Two-dimensional Be³⁺ in a cavity of radius 1.5 and in an electric field of 15, odd in x: a lower bound from the local energy, built term by term

An electron moves in the xz plane at distance r from a nucleus of charge 4 fixed at the origin. An electric field of 15 is parallel to z. A hard wall confines it to r ≤ 1.5. E is the lowest level that is odd in x. In atomic units
  H = −∇²/2 + V, with V = 15z − 4/r.
A large variational calculation gives E ≈ −9.63560 (computed). The task is to prove a lower bound without a basis set.

The configurations are |z| ≤ r with r ≤ 1.5. The lowest state is unique and has no nodes beyond those that its symmetry forces, so it is χ times a function of r and z, where χ = x. As ∇²χ = 0, ∇²(χf) = χΔf, where Δf = ∇²f + 2∇χ·∇f/χ. Then
  |∇r|² = 1, |∇z|² = 1, ∇r·∇z = z/r, Δr = 3/r, Δz = 0.

The local energy of φ = χ exp(−S) is
  W = Hφ/φ = V + ΔS/2 − |∇S|²/2.
For any state ψ of this form, integration by parts gives ⟨ψ|H − W|ψ⟩ = ∫|∇ψ − ψ∇φ/φ|²/2 ≥ 0, so E ≥ inf W (Barta's inequality). Here S must be finite inside the region. It may have cusps, but no kink across a line, which would add a delta function to W. W is concave in the coefficients of S, so optimizing them is a convex problem with one constraint for each configuration, and only a few constraints are active. Adding a multiple of f to S changes W at the rate Δf/2 − ∇S·∇f. It can raise the best bound by at most its coefficient times the sum of these rates, weighted by the active constraints' Lagrange multipliers. Limits are for ε → 0⁺. Where W diverges, the constraint is that its leading coefficient is not negative, and the rates are those of that coefficient. The rates use the printed coefficients. Multipliers and optimized values are only computed. The multipliers add up to 1, apart from those where W diverges, and negligible ones are left out. “Proved” means that W ≥ the bound, with its denominators cleared, was verified rigorously for all configurations by Bernstein subdivision. Proved bounds are rounded down, and the gaps and their percentages come from the bounds and E as printed.

Start with S = αr + βz + γ ln(1.5 − r), for which
  W = (3α − 8)/(2r) − β²/2 + 15z − 3γ/(2r(1.5 − r)) − γ/(2(1.5 − r)²) − (α − γ/(1.5 − r))²/2 − βz(α − γ/(1.5 − r))/r.
With γ = −0.7, β = 2.9 and α = 2.3, E ≥ −13.3 is proved, which leaves a gap of 3.7 to the computed E.
At the optimum, the active constraints are:
  (1) r = 1.16, z = −1.16 (along −z): multiplier 0.88
  (2) r = 0.11, z = 0.11 (along +z): multiplier 0.08
  (3) r = 1.43, z = 1.43 (along +z): multiplier 0.04
Constraint (1) lies on z = −r, where
  W = (3α − 8)/(2r) − 15r − 3γ/(r(3 − 2r)) − 2γ/(3 − 2r)² − (α − β − 2γ/(3 − 2r))²/2.

Each new term comes from a scan of simple ones, with constants sized from the variational wave function. Every candidate in turn is added, with all the coefficients roughly optimized, and one is picked by how much of the gap it closes, with a penalty for a long Δf. The other candidates shown are sampled afterwards, favouring those that gain, but leaving out any that beat it or nearly tie. Pairs of the candidates shown are tried too, though some may be skipped. A pair is kept only if it looks clearly better than those tried that include the term picked and have no tiny coefficient. The search also tries dropping a term that it added earlier, or changing any constant in it. These tries are reported only when they are adopted.

Round 1. About 55 candidates are tried for a term δf, including these:
  f = z², Δf = 2.
  f = z²/(3 + r²), Δf = 2/(3 + r²) − 16z²/(3 + r²)² + 8r²z²/(3 + r²)³.
  f = ln(0.3 + r), Δf = 3/(r(0.3 + r)) − 1/(0.3 + r)².
  f = ln(0.5 + z²), Δf = 2/(0.5 + z²) − 4z²/(0.5 + z²)².
  f = z/(0.3 + r), Δf = 2z/(0.3 + r)³ − 5z/(r(0.3 + r)²).
With all the coefficients optimized again:
  f | rates at (1), (2), (3) | weighted sum | best δ | bound
  z² | −2.4, −0.25, −42 | −3.8 | −0.49 | −12.2
  z²/(3 + r²) | −0.79, −0.094, −5.4 | −0.92 | −2.4 | −11.8
  ln(0.3 + r) | −0.35, 16, −8.3 | 0.64 | 0.31 | −13.1
  ln(0.5 + z²) | −2.1, −0.59, −17 | −2.6 | −1.0 | −11.6
  z/(0.3 + r) | 1.0, −23, −2.1 | −1.0 | −0.074 | −13.1
Keep ln(0.5 + z²), so that S = αr + βz + γ ln(1.5 − r) + δ ln(0.5 + z²).
With δ = −1, γ = −0.89, β = 2.1 and α = 2.09, E ≥ −11.7 is proved, which leaves a gap of 2.1.
At the optimum, the active constraints are:
  (1) r = 1.11, z = −1.11 (along −z): multiplier 0.68
  (2) r = 1.31, z = −0.26 (at 101° to +z): multiplier 0.31
  (3) r = 0.016, z = 0.016 (along +z): multiplier 0.01
Constraint (3) lies on z = r, where
  W = (3α − 8)/(2r) + 15r + δ/(0.5 + r²) − 2δr²/(0.5 + r²)² − 3γ/(r(3 − 2r)) − 2γ/(3 − 2r)² − (α + β + 2δr/(0.5 + r²) − 2γ/(3 − 2r))²/2.

Round 2. About 55 candidates are tried for a term ηf, including these:
  f = 1/(0.5 + r + z), Δf = −3/(r(0.5 + r + z)²) + 4/(0.5 + r + z)³ + 4z/(r(0.5 + r + z)³).
  f = r²z, Δf = 12z.
  f = z/(3 + r²), Δf = 8r²z/(3 + r²)³ − 12z/(3 + r²)².
  f = z²/(1 + r²), Δf = 2/(1 + r²) − 16z²/(1 + r²)² + 8r²z²/(1 + r²)³.
  f = r³z, Δf = 21rz.
  f = z²/r, Δf = 2/r − 5z²/r³.
With all the coefficients optimized again:
  f | rates at (1), (2), (3) | weighted sum | best η | bound
  1/(0.5 + r + z) | −5.4, 3.2, −270 | −5.4 | −0.23 | −11.08
  r²z | −3.0, −0.22, 0.092 | −2.1 | −0.13 | −11.49
  z/(3 + r²) | 0.40, −0.49, −1.6 | 0.10 | 1.3 | −11.59
  z²/(1 + r²) | −1.4, 0.79, 0.85 | −0.70 | −0.44 | −11.41
  r³z | −7.5, 0.93, 0.0026 | −4.8 | −0.11 | −11.36
  z²/r | −2.3, 1.6, −98 | −2.0 | −0.13 | −11.60
Some of their pairs, including the one that looked best, as ηf + ζg:
  f | g | best η, ζ | bound
  z²/(1 + r²) | r³z | −0.31, −0.068 | −11.32
  r²z | r³z | 1.3, −0.89 | −10.51
  r²z | z²/(1 + r²) | −0.063, −0.36 | −11.38
  1/(0.5 + r + z) | r³z | −0.27, −0.12 | −10.76
Keep r²z and r³z, so that S = αr + βz + γ ln(1.5 − r) + δ ln(0.5 + z²) + ηr²z + ζr³z.
With ζ = −0.9, η = 1.28, δ = −0.5, γ = −0.7, β = 2.25 and α = 2.222, E ≥ −10.56 is proved, which leaves a gap of 0.92.
At the optimum, the active constraints are:
  (1) r = 1.26, z = −0.54 (at 115° to +z): multiplier 0.46
  (2) r = 0.91, z = −0.91 (along −z): multiplier 0.44
  (3) r = 1.34, z = −1.34 (along −z): multiplier 0.08
  (4) r = 0.03, z = 0.03 (along +z): multiplier 0.02

Round 3. About 45 candidates are tried for a term κf, including these:
  f = 1/(0.5 + r − z), Δf = −3/(r(0.5 + r − z)²) + 4/(0.5 + r − z)³ − 4z/(r(0.5 + r − z)³).
  f = z²/(0.3 + r), Δf = 2/(0.3 + r) − 7z²/(r(0.3 + r)²) + 2z²/(0.3 + r)³.
  f = r³, Δf = 15r.
  f = r²z², Δf = 2r² + 16z².
  f = z³/(0.3 + r)³, Δf = 6z/(0.3 + r)³ − 27z³/(r(0.3 + r)⁴) + 12z³/(0.3 + r)⁵.
One more from the sample is left out, because its weighted sum of rates is unreliable.
With all the coefficients optimized again:
  f | rates at (1), (2), (3), (4) | weighted sum | best κ | bound
  1/(0.5 + r − z) | 0.70, 0.016, 1.1, −200 | −3.6 | −0.64 | −9.79
  z²/(0.3 + r) | 1.4, −0.89, −6.1, 1.2 | −0.21 | no gain (meaning under about 1% of what is left to gain)
  r³ | −11, 6.8, −20, 0.21 | −3.7 | −0.15 | −10.21
  r²z² | 1.9, 7.4, −37, 0.0076 | 1.2 | 0.080 | −10.47
  z³/(0.3 + r)³ | −0.76, 1.9, 2.5, 1.2 | 0.71 | 0.19 | −10.42
Keep 1/(0.5 + r − z), so that S = αr + βz + γ ln(1.5 − r) + δ ln(0.5 + z²) + ηr²z + ζr³z + κ/(0.5 + r − z).
With κ = −0.6, ζ = −0.17, η = −0.23, δ = −0.1, γ = −0.996, β = 3.8 and α = 0.893, E ≥ −9.8 is proved, which leaves a gap of 0.16.
At the optimum, the active constraints are:
  (1) r = 0.96, z = −0.74 (at 140° to +z): multiplier 0.819996
  (2) r = 1.35, z = −1.29 (at 163° to +z): multiplier 0.12
  (3) r = 0.32, z = −0.02 (at 94° to +z): multiplier 0.06
  (4) r = 1.4984, z = 0.1 (at 86° to +z): multiplier 0.000004

Round 4. The term ln(0.5 + z²) now adds little, as the others alone can reach −9.796.
Drop it, so that S = αr + βz + γ ln(1.5 − r) + ηr²z + ζr³z + κ/(0.5 + r − z).
With κ = −0.7, ζ = −0.17, η = −0.243, γ = −0.999, β = 3.95 and α = 0.828, E ≥ −9.8 is proved, which leaves a gap of 0.16.
At the optimum, the active constraints are:
  (1) r = 0.96, z = −0.75 (at 141° to +z): multiplier 0.789996
  (2) r = 1.34, z = −1.24 (at 158° to +z): multiplier 0.14
  (3) r = 0.35, z = −0.01 (at 92° to +z): multiplier 0.07
  (4) r = 1.4985, z = 1 (at 48° to +z): multiplier 0.000004

Round 5. About 40 candidates are tried for a term δf, including these:
  f = z³/(0.3 + r)³.
  f = ln(3 + r²), Δf = 8/(3 + r²) − 4r²/(3 + r²)².
  f = z/(1 + r), Δf = 2z/(1 + r)³ − 5z/(r(1 + r)²).
  f = z².
  f = z/(1 + r)², Δf = 6z/(1 + r)⁴ − 10z/(r(1 + r)³).
  f = z/(0.3 + r²), Δf = 8r²z/(0.3 + r²)³ − 12z/(0.3 + r²)².
With all the coefficients optimized again:
  f | rates at (1), (2), (3), (4) | weighted sum | best δ | bound
  z³/(0.3 + r)³ | −0.56, 1.5, −0.11, −39 | −0.24 | −0.11 | −9.782
  ln(3 + r²) | 0.488, −2.83, 0.682, −381 | 0.036 | 0.78 | −9.772
  z/(1 + r) | −0.10, 1.2, −2.1, −72 | −0.058 | −1.2 | −9.747
  z² | 2.02, −12.3, 1.06, −892 | −0.056 | no gain
  z/(1 + r)² | 0.022, 0.0032, −1.6, 14 | −0.094 | −0.72 | −9.749
  z/(0.3 + r²) | 0.13, −1.5, −6.7, 130 | −0.58 | −0.16 | −9.739
Keep z/(0.3 + r²), so that S = αr + βz + γ ln(1.5 − r) + ηr²z + ζr³z + κ/(0.5 + r − z) + δz/(0.3 + r²).
With δ = −0.16, κ = −0.5, ζ = −0.11, η = −0.374, γ = −0.997, β = 4.16 and α = 0.962, E ≥ −9.743 is proved, which leaves a gap of 0.11.
At the optimum, the active constraints are:
  (1) r = 0.85, z = −0.68 (at 143° to +z): multiplier 0.5898
  (2) r = 1.27, z = −1.01 (at 143° to +z): multiplier 0.35
  (3) r = 0.27, z = −0.05 (at 101° to +z): multiplier 0.03
  (4) r = 0.6, z = −0.6 (along −z): multiplier 0.03
  (5) r = 1.49, z = 1.1 (at 42° to +z): multiplier 0.0002

Round 6. About 35 candidates are tried for a term νf, including these:
  f = ln(0.3 + r).
  f = z²/(3 + r), Δf = 2/(3 + r) − 7z²/(r(3 + r)²) + 2z²/(3 + r)³.
  f = ln(0.2 + z²), Δf = 2/(0.2 + z²) − 4z²/(0.2 + z²)².
  f = z³/r², Δf = 6z/r² − 12z³/r⁴.
  f = z²/r.
  f = z².
One more from the sample is left out, because its weighted sum of rates is unreliable.
With all the coefficients optimized again:
  f | rates at (1), (2), (3), (4), (5) | weighted sum | best ν | bound
  ln(0.3 + r) | 0.983, −2.14, 4.79, 3.57, −56.0 | 0.070 | no gain
  z²/(3 + r) | 0.54, −0.70, 0.38, 0.51, −31 | 0.094 | 0.28 | −9.724
  ln(0.2 + z²) | 1.7, −4.2, 6.0, 2.2, −120 | −0.25 | −0.18 | −9.709
  z³/r² | −1.6, 0.40, −2.2, 3.7, −42 | −0.77 | −0.029 | −9.728
  z²/r | 1.2, −1.3, 4.4, −1.2, −57 | 0.34 | 0.050 | −9.730
  z² | 2.5, −3.4, 1.2, 2.5, −170 | 0.36 | 0.061 | −9.727
Keep ln(0.2 + z²), so that S = αr + βz + γ ln(1.5 − r) + ηr²z + ζr³z + κ/(0.5 + r − z) + δz/(0.3 + r²) + ν ln(0.2 + z²).
With ν = −0.18, δ = −0.19, κ = −0.34, ζ = −0.17, η = −0.2, γ = −0.99, β = 3.69 and α = 1.167, E ≥ −9.712 is proved, which leaves a gap of 0.076.

In all, S = 1.167r + 3.69z − 0.99 ln(1.5 − r) − 0.2r²z − 0.17r³z − 0.34/(0.5 + r − z) − 0.19z/(0.3 + r²) − 0.18 ln(0.2 + z²)
gives E ≥ −9.712. The gap is 2.1% of the first one. Optimized, all the terms give −9.709, and leaving out one that was added earlier would give:
  without r²z: −9.734
  without r³z: −9.792
  without 1/(0.5 + r − z): −10.40
  without z/(0.3 + r²): −9.780